Cutting a C₂₁H₁₅ radical with four hexagons into fragments: lower bounds in the Hubbard model

The molecule is C₂₁H₁₅, with the SMILES [CH2]c1c2ccccc2c(C=C)c2ccc3ccccc3c12. Its 21 carbons, numbered in that order, have one π orbital each, and the 24 bonds are 1–2–…–11, 12–13–…–21, 2–21, 3–8, 9–12, 12–21 and 15–20. The Hamiltonian is H = −t Σ hᵢⱼ + U Σ nᵢ↑nᵢ↓, where hᵢⱼ = Σσ (c†ᵢσ cⱼσ + h.c.) hops along a bond. Here t = 1 and U = 6, so energies are in units of t.

We bound E₀, the lowest energy of this finite lattice model with 21 π electrons, using interacting pieces of at most six atoms.

Bounds are rounded outwards (lower ones down, upper ones up, after a tiny safety margin that can shift even round values). Gaps and percentages come from the printed numbers.

From above, the best determinant found gives −7.696 and a matrix-product state of bond dimension 300 gives E₀ ≤ −9.746, with a hopping energy of −18.1. For a lower bound, put xᵢ = nᵢ − 1 and qᵢ = xᵢ²/2. Since Σxᵢ = 0, the on-site terms equal 6Σqᵢ. If H is cut into pieces, E₀ is at least the sum of their lowest eigenvalues, each taken over all electron numbers N and spins S (Anderson's bound).

Start with the bonds. Each term is shared equally among those of the 24 pieces that contain it. Like pieces share a row.

piece | how many | N, S | energy ≥
−h₁₂ + 6q₁ + 2q₂ | 1 | 2, 0 | −0.8285
−h₂₃ + 2(q₂ + q₃) | 8 | 2, 0 | −1.2361
−h₃₄ + 2q₃ + 3q₄ | 7 | 2, 0 | −1.1085
−h₄₅ + 3(q₄ + q₅) | 7 | 2, 0 | −1.0001
−h₁₀,₁₁ + 3q₁₀ + 6q₁₁ | 1 | 2, 0 | −0.7604

So E₀ ≥ −0.8285 − 8×1.2361 − 7×1.1085 − 7×1.0001 − 0.7604 = −26.2379. The pieces' ground states disagree: ⟨q₂⟩ is 0.073 in {1, 2} but 0.138 in {2, 21} (the trial state has 0.076). Moving a little of a term to the piece where it contributes the higher energy raises the sum.

The next table tunes the shares, then adds a free-electron piece that spans the whole graph (its minimum is −Σ|one-electron levels|), and then lets overlapping pieces trade terms Sᵢ·Sⱼ, xᵢxⱼ and longer hops that cancel in the sum. A piece that lies inside a larger one is dropped. A linking piece is a bond that those rings miss, with its neighbours if that makes at most six.

pieces | how many | atoms in each | equal | tuned | free piece | trades | gap/hopping energy | seconds
bonds | 24 | 2 | −26.24 | −25.92 | −21.42 | −21.42 | 64% | 6.7
stars (an atom and its neighbours) | 19 | 3–4 | −14.89 | −12.27 | −12.27 | −12.19 | 14% | 9.3
connected triples | 35 | 3 | −16.74 | −14.61 | −14.61 | −14.51 | 26% | 19
hexagons with linking pieces | 6 | 4–6 | −12.90 | −12.33 | −12.33 | −12.21 | 14% | 16
connected sets of four | 61 | 4 | −16.48 | −11.90 | −11.90 | −11.60 | 10% | 180
bonds with all their neighbours | 22 | 4–6 | −14.44 | −11.38 | −11.38 | −11.07 | 7.3% | 120

For the bonds with all their neighbours, the three steps remove 65%, 0% and 7% of the equal shares' gap. The connected sets of four end above the hexagons with linking pieces, although the latter have up to six atoms.

Here is a whole certificate on the stars, with the shares from the column “tuned” rounded. A piece's slack is its mean in the trial state less its bound.

piece | copies | N, S | energy ≥ | slack
−h₁₂ − 0.5(h₂₃ + h₂,₂₁) + 6q₁ + 5.8q₂ | 1 | tie, 3 to 5 electrons | −0.906 | 0.083
−0.5(h₂₃ + h₃₈) − 0.7h₃₄ + 6.2q₃ + 1.2q₄ | 1 | tie, 3 to 5 electrons | −0.843 | 0.214
−0.5(h₂,₂₁ + h₁₂,₂₁ + h₂₀,₂₁) + 0.2(q₂ + q₁₂ + q₂₀) + 5.7q₂₁ | 1 | 4, 1 | −0.754 | 0.230
−0.3h₃₄ − 0.4h₄₅ − 0.1q₃ + 3.6q₄ + 0.7q₅ | 1 | 2, 0 or 4, 0 | −0.392 | 0.088
−0.5h₃₈ − 0.7h₇₈ − 0.6h₈₉ − 0.1q₃ + 1.2q₇ + 6q₈ + 0.4q₉ | 1 | 3, 1/2 or 5, 1/2 | −0.924 | 0.230
−0.6h₄₅ − 0.5h₅₆ + 1.2q₄ + 5.4q₅ − 0.1q₆ | 1 | 3, 1/2 | −0.598 | 0.111
−0.5h₅₆ − 0.6h₆₇ − 0.1q₅ + 5.4q₆ + 1.2q₇ | 1 | 3, 1/2 | −0.598 | 0.105
−0.4h₆₇ − 0.3h₇₈ + 0.7q₆ + 3.6q₇ − 0.1q₈ | 1 | 2, 0 or 4, 0 | −0.392 | 0.090
−0.4(h₈₉ + h₉,₁₀ + h₉,₁₂) + 0.1(q₈ + q₁₂) + 5.3q₉ + 0.5q₁₀ | 1 | 4, 1 | −0.528 | 0.184
−0.6h₉,₁₀ − h₁₀,₁₁ − 0.1q₉ + 5.5q₁₀ + 6q₁₁ | 1 | 3, 1/2 | −0.832 | 0.036
−0.6(h₉,₁₂ + h₁₂,₁₃) − 0.5h₁₂,₂₁ + 0.4q₉ + 5.8q₁₂ + 0.7q₁₃ + 0.1q₂₁ | 1 | 4, 1 | −0.873 | 0.228
−0.4h₁₂,₁₃ − 0.5h₁₃,₁₄ − 0.1q₁₂ + 4.4q₁₃ + 1.1q₁₄ | 1 | 3, 1/2 | −0.484 | 0.090
−0.5h₁₃,₁₄ − 0.4h₁₄,₁₅ + 0.9q₁₃ + 4.2q₁₄ − 0.1q₁₅ | 1 | 3, 1/2 | −0.515 | 0.099
−0.6h₁₄,₁₅ − 0.7h₁₅,₁₆ − 0.5h₁₅,₂₀ + 0.7q₁₄ + 6.3q₁₅ + 1.1q₁₆ − 0.1q₂₀ | 1 | 4, 1 | −0.879 | 0.212
−0.3h₁₅,₁₆ − 0.4h₁₆,₁₇ − 0.1q₁₅ + 3.6q₁₆ + 0.7q₁₇ | 1 | 2, 0 or 4, 0 | −0.392 | 0.088
−0.5(h₁₅,₂₀ + h₂₀,₂₁) − 0.7h₁₉,₂₀ − 0.1q₁₅ + 1.2q₁₉ + 6q₂₀ + 0.2q₂₁ | 1 | 3, 1/2 or 5, 1/2 | −0.857 | 0.216
−0.6h₁₆,₁₇ − 0.5h₁₇,₁₈ + 1.3q₁₆ + 5.4q₁₇ − 0.1q₁₈ | 1 | 3, 1/2 | −0.591 | 0.104
−0.5h₁₇,₁₈ − 0.6h₁₈,₁₉ − 0.1q₁₇ + 5.4q₁₈ + 1.2q₁₉ | 1 | 3, 1/2 | −0.598 | 0.105
−0.4h₁₈,₁₉ − 0.3h₁₉,₂₀ + 0.7q₁₈ + 3.6q₁₉ − 0.1q₂₀ | 1 | 2, 0 or 4, 0 | −0.392 | 0.088

So E₀ ≥ −0.906 − 0.843 − 0.754 − 0.392 − 0.924 − 0.598 − 0.598 − 0.392 − 0.528 − 0.832 − 0.873 − 0.484 − 0.515 − 0.879 − 0.392 − 0.857 − 0.591 − 0.598 − 0.392 = −12.348. The slacks add up to 2.601, which is this certificate's gap up to rounding, and 9% of that lies in the piece on {2, 12, 20, 21}. The best entry in the table of all the cuts gives −11.07 ≤ E₀ ≤ −9.746.